Ising model on the Cairo pentagonal lattice, with J₁, J₂, J₃, J₄ and h

The infinite Cairo pentagonal lattice has sites (0,0), (4,4) of type A and (1,−3), (−3,−1), (3,1), (−1,3) of type B, repeated with periods (8,0) and (0,8), with metric R² = x² + y². Each site has a spin σ = ±1, and H = Σ J σᵢσⱼ − Σ h σᵢ, counting each pair once, with couplings labelled by symmetry class.

class | R² | example | pairs per site
1 | 8 | (5,−1) to (3,1), B–B | 1/3
2 | 10 | (0,0) to (3,1), A–B | 4/3
3 | 20 | (3,1) to (−1,3), B–B | 4/3
4 | 26 | (0,0) to (1,5), A–B | 4/3

Bound the ground-state energy per site, E₀, for (J₁, J₂, J₃, J₄, h) = (5, −1, 3, −1, 2), (−10, 11, 4, −10, 7) and (6, −2, 5, 5, 1).

With spatial averages M = ⟨σ⟩ and C = ⟨σᵢσⱼ⟩, the energy per site is E = (1/3)J₁C₁ + (4/3)J₂C₂ + (4/3)J₃C₃ + (4/3)J₄C₄ − (1/3)hM_A − (2/3)hM_B. An inequality that holds in every state of a small cluster can be averaged over all the cluster's symmetry images. That makes it a linear constraint on these moments in any configuration, periodic or not. Below, a, b, c, … are the values on a cluster's sites, in order, and brackets give the classes of their pairs. Each step adds a constraint that the last optimum violates, and minimizes E again. The steps were picked from a wider search, with the final certificate known.

For (5, −1, 3, −1, 2), E = −(2/3)M_A − (4/3)M_B + (5/3)C₁ − (4/3)C₂ + 4C₃ − (4/3)C₄. Term by term, E ≥ −31/3 at the moments (M_A, M_B, C₁, C₂, C₃, C₄) = (1, 1, −1, 1, −1, 1).
On the pair a (5,−1), b (3,1) [types BB; in class 1], L₁ = ⟨(1−a)(1−b)⟩ = 1 − 2M_B + C₁ ≥ 0. It was −2 at the last optimum; now linear programming gives E ≥ −9 at (1, 0, −1, 1, −1, 1).
On (0,0), (3,1) [types AB; in class 2], L₂ = ⟨(1−a)(1+b)⟩ = 1 − M_A + M_B − C₂ ≥ 0. It was −1; now E ≥ −25/3 at (0, 0, −1, 1, −1, 1).
On the triangle a (0,0), b (3,1), c (1,5) [types ABB; ab in class 2; bc in 3; ac in 4], ⟨(b+c−a)²⟩ = 3 − 2C₂ + 2C₃ − 2C₄ ≥ 1, as the sum is odd, so L₃ = 1 − C₂ + C₃ − C₄ ≥ 0. It was −2; now E ≥ −19/3 at (1, 0, −1, 0, −1, 0).
On (3,1), (−1,3), (1,5) [types BBB; bc in 1; ab, ac in 3], (a+b+c)² ≥ 1 gives L₄ = 1 + C₁ + 2C₃ ≥ 0. It was −2; now E ≥ −13/3 at (1, 1, 1, 1, −1, −1).
On (0,0), (1,5) [types AB; in class 4], L₅ = ⟨(1−a)(1−b)⟩ = 1 − M_A − M_B + C₄ ≥ 0. It was −2, but (1, 1, 1, −1, −1, 1) still reaches −13/3.
On the sites of L₂, L₆ = ⟨(1−a)(1−b)⟩ = 1 − M_A − M_B + C₂ ≥ 0. It was −2; now E ≥ −35/9 at (1, 1/3, −1/3, 1/3, −1/3, 1/3).
The certificate is E + 35/9 = (4/9)L₁ + (14/9)L₃ + (11/9)L₄ + (2/9)L₅ + (2/9)L₆ + (2/9)(1 − M_A), in which no term is negative. From above, a search of periodic cells suggests σ = −1 only where y ≡ 1 mod 6 (18-site cell). Per cell 4 of 6, 8 of 24, 16 of 24 and 8 of 24 pairs are antiparallel, which matches the optimum, so E₀ = −35/9.
Relative to the ordering energy (a uniformly random configuration’s energy minus this one’s), 35/9, the gap went 166%, 131%, 114%, 63%, 11%, 11%, 0, and dropping one constraint reopens it to 20% (L₁), 80% (L₃), 63% (L₄), 11% (L₅) or 11% (L₆). For general couplings the multipliers are (2J₁ − 2J₂ − 4J₃ − 2J₄ + h)/9 on L₁, (4J₃ + 2h − 2J₁ − 4J₂ − 4J₄)/9 on L₃, (J₁ + 2J₂ + 4J₃ + 2J₄ − h)/9 on L₄, (4J₃ + 8J₄ + 2h − 2J₁ − 4J₂)/9 on L₅, (8J₂ + 4J₃ + 2h − 2J₁ − 4J₄)/9 on L₆ and (4J₁ − 4J₂ − 8J₃ − 4J₄ − h)/9 on (1 − M_A). Varying h alone, the proof holds for 1 ≤ h ≤ 4.

For (−10, 11, 4, −10, 7), E = −(7/3)M_A − (14/3)M_B − (10/3)C₁ + (44/3)C₂ + (16/3)C₃ − (40/3)C₄. With L₁ to L₆, E ≥ −39 at (−1, 1, 1, −1, −1, 1).
On (3,1), (−1,3) [types BB; in class 3], L₇ = ⟨(1−a)(1−b)⟩ = 1 − 2M_B + C₃ ≥ 0. It was −2; now E ≥ −110/3 at (0, 0, 1, −1, −1, 1).
On (0,0), (3,1), (−1,3) [types ABB; ab, ac in 2; bc in 3], (a+b+c)² ≥ 1 gives L₈ = 1 + 2C₂ + C₃ ≥ 0. It was −2; now E ≥ −85/3 at (−1, 1, 1, −1, 1, 1).
On the sites of L₅, L₉ = ⟨(1+a)(1−b)⟩ = 1 + M_A − M_B − C₄ ≥ 0. It was −2; now E ≥ −26 at (0, 0, 1, −1, 1, 1).
On (5,−1), (0,0), (3,1) [types BAB; ac in 1; bc in 2; ab in 4], (b+c−a)² ≥ 1 gives L₁₀ = 1 − C₁ + C₂ − C₄ ≥ 0. It was −2; now E ≥ −191/9 at (1/3, 1/3, −1/3, −1/3, −1/3, 1).
On a (0,0), b (5,−1), c (4,4), d (−1,3) [types ABAB; da in 2; ab, bc, cd in 4], one of a = b, b = c, c = d, d ≠ a must fail. Their failure rates obey 3(1 − C₄)/2 + (1 + C₂)/2 ≥ 1, or L₁₁ = 2 + C₂ − 3C₄ ≥ 0. It was −4/3; now E ≥ −257/15 at (3/5, 1/5, 1/5, −1/5, −3/5, 3/5).
On a (5,−1), b (0,0), c (3,1), d (−1,3), e (1,5) [types BABBB; ac, de in 1; bc, bd in 2; cd, ce in 3; ab, be in 4; ad, ae in a further class 7, with R² = 52], ⟨(2b+c+d−a−e−1)²⟩ = 9 − 4M_A − 4C₁ + 8C₂ − 8C₄ ≥ 1, so L₁₂ = 2 − M_A − C₁ + 2C₂ − 2C₄ ≥ 0. It was −2/5; now E ≥ −49/3 at (0, 1/2, 0, −1/2, 0, 1/2).
The certificate is E + 49/3 = (1/3)L₆ + (13/6)L₇ + (19/6)L₈ + (4/3)L₁₀ + (8/3)L₁₁ + 2L₁₂. Take σ = −1 only where x + y ≡ 0, 6, 10 mod 16 (12-site cell). Per cell 2 of 4, 12 of 16, 8 of 16 and 4 of 16 pairs are antiparallel, which matches the optimum, so E₀ = −49/3.
Relative to the ordering energy, 49/3, the gap went 139%, 124%, 73%, 59%, 30%, 4.9%, 0, and dropping one constraint reopens it to 11% (L₇), 26% (L₈), 1.6% (L₁₀), 8.6% (L₁₁) or 4.9% (L₁₂). Dropping just L₆ costs nothing. The simpler choice of σ = −1 only where x + y ≡ 2 mod 4 (6-site cell) has moments (1, 0, 1, 0, −1, 0), so the certificate's nonzero term is L₁₁ = 2, and it lies (8/3)·2 = 16/3 above the lower bound.

For (6, −2, 5, 5, 1), E = −(1/3)M_A − (2/3)M_B + 2C₁ − (8/3)C₂ + (20/3)C₃ + (20/3)C₄. With L₁ to L₁₂, E ≥ −14 at (0, 0, 1, 1, −1, −1).
On a (0,0), b (−1,3), c (4,4), d (5,−1) [types ABAB; ab in 2; bc, cd, da in 4], one of a = b, b ≠ c, c ≠ d, d ≠ a must fail. Their failure rates obey (1 − C₂)/2 + 3(1 + C₄)/2 ≥ 1, or L₁₃ = 2 − C₂ + 3C₄ ≥ 0. It was −2; now E ≥ −19/2 at (1/2, 0, 1, 1/2, −1, −1/2).
On a (0,0), b (−5,1), c (3,1), d (−1,3), e (1,5) [types ABBBB; de in 1; ac, ad in 2; bd, cd, ce in 3; ab, ae in 4; be in 7; bc in a further class 9, with R² = 64], ⟨(a+b+c+d+e)²⟩ = 5 + 2C₁ + 4C₂ + 6C₃ + 4C₄ + 2C₇ + 2C₉ ≥ 1, so 2 + C₁ + 2C₂ + 3C₃ + 2C₄ + C₇ + C₉ ≥ 0. On a (1,−3), b (−3,−1), c (0,0), d (−5,1), e (1,5) [types BBABB; bd in 1; ac, bc in 2; ab in 3; cd, ce in 4; ad, be, de in 7; ae in 9], ⟨(c+d+e−a−b)²⟩ = 5 − 2C₁ − 4C₂ + 2C₃ + 4C₄ − 2C₇ − 2C₉ ≥ 1, so 2 − C₁ − 2C₂ + C₃ + 2C₄ − C₇ − C₉ ≥ 0. Adding these two cancels C₇ and C₉ and leaves 4 + 4C₃ + 4C₄ ≥ 0, or L₁₄ = 1 + C₃ + C₄ ≥ 0. It was −1/2; now E ≥ −26/3 at (2/5, 1/5, 1/5, 4/5, −3/5, −2/5).
On a (−1,−5), b (4,−4), c (1,−3), d (−3,−1), e (5,−1), f (0,0), g (8,0), k (3,1), l (−1,3), m (7,3), o (4,4), p (1,5), r (9,5), s (5,7) [types BABBBAABBBABBB], add these lines, whose means follow the arrows:
  4k + 2(l + p) − 4(d + s) − 6(a + c + m + r) − 8e → −32M_B
  6(ac + mr) → 12C₁
  −2(be + eg) − 4(cf + fk + ko + mo) − 6(fl + op) − 8(df + os) → −48C₂
  8(cd + ms) + 6(ad + kl + kp + rs) + 4(ce + dl + em + ps) + 2(ck + km) → 60C₃
  5(ab + bk + ef + eo + fp + gk + gr + lo) + 4(af + or) → 48C₄
  2bg − 2fo → 0, in a further class 5, with R² = 32
  2(cl + mp) − 2(dk + ks) → 0, in a further class 6, with R² = 40
  4(ae + er) + el + ep − (ak + kr) − 4(dp + ls) → 0, in class 7
Over 2¹⁴ states the least sum is −72, so L₁₅ = 18 − 8M_B + 3C₁ − 12C₂ + 15C₃ + 12C₄ ≥ 0. It was −32/5; now E ≥ −1178/147 at (26/49, −3/49, −3/49, 20/49, −23/49, −26/49).
On a (3,−7), b (−1,−5), c (7,−5), d (4,−4), e (1,−3), f (9,−3), g (−3,−1), k (5,−1), l (0,0), m (8,0), o (3,1), p (11,1), r (−1,3), s (7,3), t (4,4), u (1,5), v (9,5), w (5,7) [types BBBABBBBAABBBBABBB], add:
  −3(d + l + m + t) → −12M_A
  c + f + r + u − 4(b + e + k + o + s + v) → −20M_B
  4(be + sv) − 4ko → 4C₁
  −4(ad + de + dk + el + gl + km + lo + mp + ms + ot + st + tw) − 5(cd + fm + lr + tu) → −68C₂
  4(ab + ac + ae + bg + ck + eg + ek + eo + fk + fp + gr + ks + or + os + ou + ps + pv + sw + uw + vw) → 80C₃
  6(do + kl + kt + mo) + 4(bd + bl + cm + df + lu + mv + rt + tv) → 56C₄
Over 2¹⁸ states the least sum is −88, so L₁₆ = 22 − 3M_A − 5M_B + C₁ − 17C₂ + 20C₃ + 14C₄ ≥ 0. It was −152/49; now E ≥ −1558/199 at (42/199, 39/199, −37/199, 44/199, −81/199, −118/199).
On a (0,−8), b (−1,−5), c (7,−5), d (−4,−4), e (4,−4), f (1,−3), g (9,−3), k (5,−1), l (0,0), m (8,0), o (3,1), p (−1,3), r (7,3), s (4,4), t (12,4), u (1,5), v (9,5), w (8,8) [types ABBAABBBAABBBAABBA], add:
  −(e + l + m + s) → −4M_A
  −(b + f + r + v) − 2(k + o) → −8M_B
  2ko − (bf + rv) → 0, in class 1
  −(ab + bd + ce + ef + fl + gm + lp + mr + rs + su + tv + vw) → −12C₂
  2(fk + fo + kr + or) + ck + gk + op + ou → 12C₃
  4(eo + kl + ks + mo) + 2(be + bl + mv + sv) + af + cm + df + eg + lu + ps + rt + rw → 32C₄
  el + em + ls + ms − (ae + dl + mt + sw) → 0, in class 5
  er + fm + fs + lr − (ac + dp + gt + uw) → 0, in a further class 8, with R² = 58
Over 2¹⁸ states the least sum is −28, so L₁₇ = 7 − M_A − 2M_B − 3C₂ + 3C₃ + 8C₄ ≥ 0. It was −46/199; now E ≥ −8812/1131 at (16/377, 51/377, −59/377, 100/377, −159/377, −218/377).
The certificate is E + 8812/1131 = (2174/1131)L₄ + (1277/1131)L₁₃ + (1237/1131)L₁₄ + (8/1131)L₁₅ + (64/1131)L₁₆ + (185/1131)L₁₇. Take σ = −1 only where 4x + 3y ≡ 0, 1, 3, 4, 5, 27, 28, 29, 31, 32, 35, 36, 37 mod 40 (30-site cell). Per cell 6 of 10, 16 of 40, 28 of 40 and 32 of 40 pairs are antiparallel, and the moments are (0, 1/5, −1/5, 1/5, −2/5, −3/5), so −8812/1131 ≤ E₀ ≤ −116/15. The gap, (8/1131)·(1/5) + (64/1131)·1 = 328/5655, comes from L₁₅ = 1/5 and L₁₆ = 1. The search did not close it.
Relative to the ordering energy, 116/15, the gap went 81%, 23%, 12%, 3.6%, 1.2%, 0.75%, and dropping one constraint widens it to 23% (L₄), 23% (L₁₃), 8.3% (L₁₄), 0.87% (L₁₅), 3.3% (L₁₆) or 1.2% (L₁₇). The simpler choice of σ = −1 only at (−4,−4), (9,−3), (−3,−1), (0,0), (3,1), (7,3), (4,4), (−3,7), (5,7), (−5,9), (3,9), with periods (16,0), (0,16) (24-site cell) has moments (1/4, 0, 0, 1/4, −1/2, −1/2), so the certificate's nonzero terms are L₁₃ = 1/4, L₁₅ = 3/2 and L₁₇ = 1/2, and it lies (1277/1131)·(1/4) + (8/1131)·(3/2) + (185/1131)·(1/2) = 565/1508 above the lower bound.

The searches whose results were kept took 4 s.